Is there a gap in a weighted Fredkin chain?

Each site of an infinite chain has the states |u⟩, |d⟩, and H = Σhᵢ, where hᵢ acts on 3 consecutive sites as P₁ + P₂ + P₃, with orthogonal projectors on
P₁: |udu⟩ − 2|uud⟩
P₂: |dud⟩ − 2|udd⟩
P₃: the span of |duu⟩, |ddu⟩
Bound Δ, the infimum of the positive spectrum over all finite defects and domain walls between zero-energy states.

All bounds are rounded outwards (lower ones down, upper ones up). The percentage width comes from the printed bounds, as does the percentage after “at least”, which is rounded down.

The moves conserve the count N(d). Up to period 3, the repeating patterns on which no term acts are u and d.

Upper bounds. H maps a finite defect in such patterns only to other shapes and positions of it, and any positive level among these is at least Δ (z is the Bloch phase per step, tried at ±1). A search of hundreds of defects for low levels gave these examples:
- …ddd uuu… cannot move. On it H = 2.
- …uuu d uuu… only hops, in steps of 1. On it 5H = 10 − 2z − 2z⁻¹. At z = 1 this is 6/5.
- …uuu ddd… reaches more than 1000 shapes. Keeping 3, 10, 40, 200, 1000 of them, always adding the narrowest neighbour (widths up to 3, 5, 7, 9, 11), and minimizing ⟨H²⟩/⟨H⟩, which ignores zero modes, gives Δ ≤ 1.03, 0.8994, 0.89713, 0.89711, 0.89711.

On 4 sites, h₁+h₂ splits the strings on which it acts into connected classes:
uuud uudu uduu (and 1 more with this spectrum): [[4,−2,0], [−2,5,−2], [0,−2,6]]/5, eigenvalues 2/5, 1, 8/5
uudd udud: [[8,−4], [−4,2]]/5, eigenvalues 0, 2
uddu duud dudu: [[9,0,−2], [0,9,−2], [−2,−2,2]]/5, eigenvalues 1/5, 9/5, 2
duuu (and 1 more with this spectrum): 1
dduu: 2

On 5 sites, h₁+h₂+h₃ has these classes:
uuuud uuudu uuduu uduuu (and 1 more with this spectrum): [[4,−2,0,0], [−2,5,−2,0], [0,−2,10,−2], [0,0,−2,6]]/5, characteristic polynomial (x − 1)(25x³ − 100x² + 112x − 32), eigenvalues 0.439, 1, 1.28, 2.28
uuudd uudud uuddu uduud ududu (and 1 more with this spectrum): [[8,−4,0,0,0], [−4,6,0,−2,0], [0,0,13,0,−4], [0,−2,0,10,−2], [0,0,−4,−2,3]]/5, characteristic polynomial 625x⁵ − 5000x⁴ + 14275x³ − 17100x² + 7616x − 992, eigenvalues 0.222, 0.528, 1.93, 2.41, …
udduu duuud duudu duduu (and 1 more with this spectrum): [[14,0,0,−2], [0,9,−2,0], [0,−2,10,−2], [−2,0,−2,7]]/5, characteristic polynomial 125x⁴ − 1000x³ + 2875x² − 3500x + 1516, eigenvalues 1.08, 1.61, 2.39, 2.92
duuuu (and 1 more with this spectrum): 1
dduuu (and 1 more with this spectrum): 2

A short certificate, checked exactly, is M = 0.4{h₁,h₂} + 0.22{h₂,h₃} + 0.38{h₃,h₄} + 0.5{h₁,h₃} + 0.5{h₂,h₄} + {h₁,h₄} + ΣᵢΣ_P aᵢ(P) Pᵢ ≥ 0, where h = ΣP:
projector | a₁, a₂, a₃, a₄ | 1 − Σa
P₁ | 0, 0.25, 0.25, 0.16 | 0.34
P₂ | 0.17, 0.23, 0.25, 0.01 | 0.34
P₃ | 0.01, 0.3, 0.32, 0.03 | 0.34
The anticommutators have total weight 1 at each distance up to 3, as in H², and farther terms commute and have products ≥ 0. So the translates of M add up to at most H² − 0.34H, and Δ ≥ 0.34.

Lower bounds. Let εₘ be the least nonzero level of m consecutive terms with open ends. Terms more than 2 apart commute, so their products are ≥ 0, and ‖h‖ ≤ 1. Squaring the block and adding its translates, as Knabe did, then gives Δ ≥ (mεₘ − 2²)/(m − 2), which no length below makes positive. More flexibly, a semidefinite program makes Σᵢⱼhᵢhⱼ/(m − |i − j|) − γΣhᵢ/m + Y⊗1 − 1⊗Y ≥ 0 on the block, where Y acts on the excited states of m − 1 terms, within each class of strings that they connect. Over all translates Y cancels and only distant products are missing, so H² ≥ γH and Δ ≥ γ.
m | largest matrix | εₘ ≥ | in the class of | unknowns in Y | γ | seconds
3 | 5 | 0.2218 | uuudd | 22 | 0.00430 | 0.04
4 | 9 | 0.2448 | uuuddd | 74 | 0.654 | 0.06
5 | 14 | 0.4274 | uuuuddd | 230 | 0.816 | 0.1
6 | 28 | 0.4422 | uuuuuuud | 762 | 0.8937 | 0.4
7 | 48 | 0.4422 | uuuuuuuud | 2576 | 0.89659 | 5
8 | 90 | 0.4422 | uuuuuuuuud | – | not run | 0.07
9 | 165 | 0.4422 | uuuuuuuuuud | – | not run | 0.2

What mattered at m = 6. Each version of that inequality is limited by a worst block state (uncertified), whose products at distance 0, 1, … add up to about the best γ, in units of its energy. With Y = 0 it has 19, 29, 2, 2, 29, 19% of its energy on successive terms (averaged over degenerate states), whereas Y forces equal shares.
version | % of its energy in the leading parts of h | products by distance | γ
Y = 0 | P₁: 47, P₂: 47, P₃: 6 | 1.000, −0.764, 0.123, ≈0, ≈0, ≈0 | 0.359
no products beyond distance 2 | P₃: 65.2, P₁: 17.4, P₂: 17.4 | 1.0000, −0.2930, −0.6989 | 0.00807
full | P₁: 47, P₂: 47, P₃: 6 | 1.000, −0.297, −0.261, 0.404, 0.014, 0.034 | 0.8937

So 0.89659 ≤ Δ ≤ 0.89711, a width of 0.058% of the upper bound. The level ε₉ ≤ 0.4423, with 19, 29, 2, <1, ≈0, <1, 2, 29, 19% of its energy on successive terms (averaged over its degenerate states), lies at least 50% below Δ: the ends put it inside the bulk gap.